Bounds on the spin states of a linear bridge between formally t₂g¹ and t₂g² ions

The cluster has eight orbitals and seven electrons, with model parameters in eV:
- ion A: orbitals xz, yz and xy at ε = 0, with xz and yz raised by 1; U = 6, J = 1
- ligand L: orbitals x and y at ε = 0; no interaction
- ion B: orbitals xz, yz and xy at ε = −3, with xz and yz raised by 1; U = 6, J = 1
Each atom has Σ εᵢnᵢ + U Σ nᵢ↑nᵢ↓, plus Kanamori's (U − 5J/2)nᵢnⱼ − 2J Sᵢ·Sⱼ + J(c†ᵢ↑c†ᵢ↓cⱼ↓cⱼ↑ + h.c.) for each pair of its orbitals. The hopping −t Σσ (c†ᵢσ cⱼσ + h.c.) has t = 0.7 for A(xz)–L(x), A(yz)–L(y), B(xz)–L(x) and B(yz)–L(y).

E(S) is this finite model's lowest energy with total spin S, measured from −2 eV, the rounded minimum without hopping. Which spin is lowest, and how much of the Hilbert space does a proof need?

Bounds are rounded outwards (lower ones down, upper ones up, after a tiny safety margin that can shift even round values). Unless stated otherwise, differences and percentages come from the printed numbers.

Write n(s) for an atom with n electrons and spin s. The atomic multiplets used below are
- A: 1(1/2) at 0; 2(1) at 4; 2(0) at 6; 3(3/2) at 11
- L: 0 for any filling
- B: 1(1/2) at −3; 2(1) at −2; 2(0) at 0; 3(3/2) at 2; 3(1/2) at 5 and 7

Sort the states of spin S into classes by the multiplet on each atom. If a state's parts have lengths xₖ, then ⟨H⟩ ≥ Σ fₖxₖ² − 2Σ τₖₗxₖxₗ, where fₖ is class k's atomic energy and τₖₗ, for l < k, is the norm of the hopping between two classes. So this comparison matrix's lowest eigenvalue bounds E(S) from below. H also conserves the parity of the electron count in each of {A(xz), L(x), B(xz)}, {A(yz), L(y), B(yz)}, A(xy) and B(xy), so each parity sector can have its own matrix, and E(S) is at least the least of their bounds. Numerically a lowest state lies in (even, odd, odd, odd) for S = 1/2 and (odd, even, odd, odd) for S = 3/2. There the matrix has 77 classes for S = 1/2 and 64 classes for S = 3/2, of which the table lists the main ones.

class | A L B | f | τ to earlier rows, S = 1/2 | τ to earlier rows, S = 3/2 | x² at the bound, S = 3/2 | true weight
1 | 1(1/2) 4(0) 2(1) | 0 | – | – | 0.813 | 0.868
2 | 1(1/2) 4(0) 2(0) | 2 | – | no such state | – | –
3 | 2(1) 4(0) 1(1/2) | 3 | – | – | 0.012 | 0.001
4 | 1(1/2) 3(1/2) 3(3/2) | 4 | 0.808 to 1 | 0.808 to 1 | 0.034 | 0.031
5 | 2(1) 3(1/2) 2(1) | 4 | 1.21 to 1, 1.21 to 3 | 1.21 to 1, 1.21 to 3 | 0.102 | 0.072
6 | 2(0) 3(1/2) 2(1) | 6 | 0.700 to 1 | 0.700 to 1 | 0.012 | 0.011
7 | 2(1) 3(1/2) 2(0) | 6 | 1.21 to 2, 0.700 to 3 | 0.700 to 3 | 0.0006 | 0.00003
8 | 1(1/2) 3(1/2) 3(1/2) | 7 | 0.756 to 1, 1.11 to 2 | 0.756 to 1 | 0.010 | 0.010
9 | 2(1) 2(0) 3(3/2) | 8 | 0.857 to 4, 0.700 to 5 | 0.857 to 4, 0.700 to 5 | 0.002 | 0.0008
10 | 2(1) 2(1) 3(3/2) | 8 | 0.700 to 4, 1.14 to 5 | 0.857 to 4, 1.14 to 5 | 0.004 | 0.001
11 | 1(1/2) 3(1/2) 3(1/2) | 9 | 0.495 to 1, 0.495 to 2 | 0.495 to 1 | 0.003 | 0.002
12 | 2(1) 2(0) 3(1/2) | 11 | 0.926 to 5, 0.783 to 7, 0.857 to 8 | 0.926 to 5, 0.783 to 7, 0.857 to 8 | 0.001 | 0.0004
13 | 2(1) 2(1) 3(1/2) | 11 | 0.700 to 5, 1.05 to 7, 0.857 to 8 | 0.700 to 5, 1.05 to 7, 0.700 to 8 | 0.0008 | 0.0003
14 | 3(3/2) 2(1) 2(1) | 11 | 1.14 to 5 | 1.14 to 5 | 0.001 | 0.0007
the rest | … | … | … | … | 0.005 | 0.002

With their entries unrounded, the whole matrices' lowest eigenvalues are at least −0.8018 and −0.7890. Next, keep all states below a cut in f. Alone they give an upper bound. Keeping their coupling to the rest, whose own block is replaced by floors from its comparison matrix, gives a lower bound. For S = 3/2 the cuts keep 2, 9, 71, 193 and 565 of 1344 states. The last row is a verified diagonalization, and the others took 64 s in all.

method | E(1/2) | E(3/2)
classes by charge alone | ≥ −1.0502 | ≥ −0.9579
classes by multiplet | ≥ −0.8018 | ≥ −0.7890
classes by multiplet and parity | ≥ −0.8018 | ≥ −0.7890
cut at 1 eV | [−0.802, 0.001] | [−0.789, 0.001]
cut at 3 eV | [−0.802, 0.001] | [−0.789, 0.001]
cut at 6 eV | [−0.762, −0.475] | [−0.744, −0.477]
cut at 10 eV | [−0.6968, −0.6501] | [−0.7012, −0.6496]
cut at 16 eV | [−0.6845, −0.6756] | [−0.6867, −0.6781]
all states | [−0.68341, −0.68340] | [−0.68608, −0.68607]

For S = 3/2 the multiplet bound in the sector shown misses the last row's upper end by 0.10293 eV, or 15% of |E(3/2)|, which measures the gain from hopping. Making the true state's couplings between classes all negative accounts for <0.1% of the unrounded slack; that part is interference around loops of classes. The ground state is a quartet, as the same diagonalization puts the spins not shown at or above 3.499 eV, and the doublet is 2.66 to 2.68 meV higher. Given its upper bound, the rows down to the cut at 16 eV already exclude the other spin shown. Comparing the bounds by multiplet and parity with each other would wrongly favour S = 1/2.

With every hopping scaled, the bound by multiplet and parity and a Lanczos vector give these brackets.

factor | E(1/2) | E(3/2) | width/|E(3/2)|
0.25 | [−0.04542, −0.04491] | [−0.04538, −0.04492] | 1.0%
0.5 | [−0.1857, −0.1777] | [−0.1850, −0.1778] | 4.0%
1.5 | [−1.957, −1.456] | [−1.894, −1.468] | 29%
2 | [−3.615, −2.436] | [−3.462, −2.468] | 40%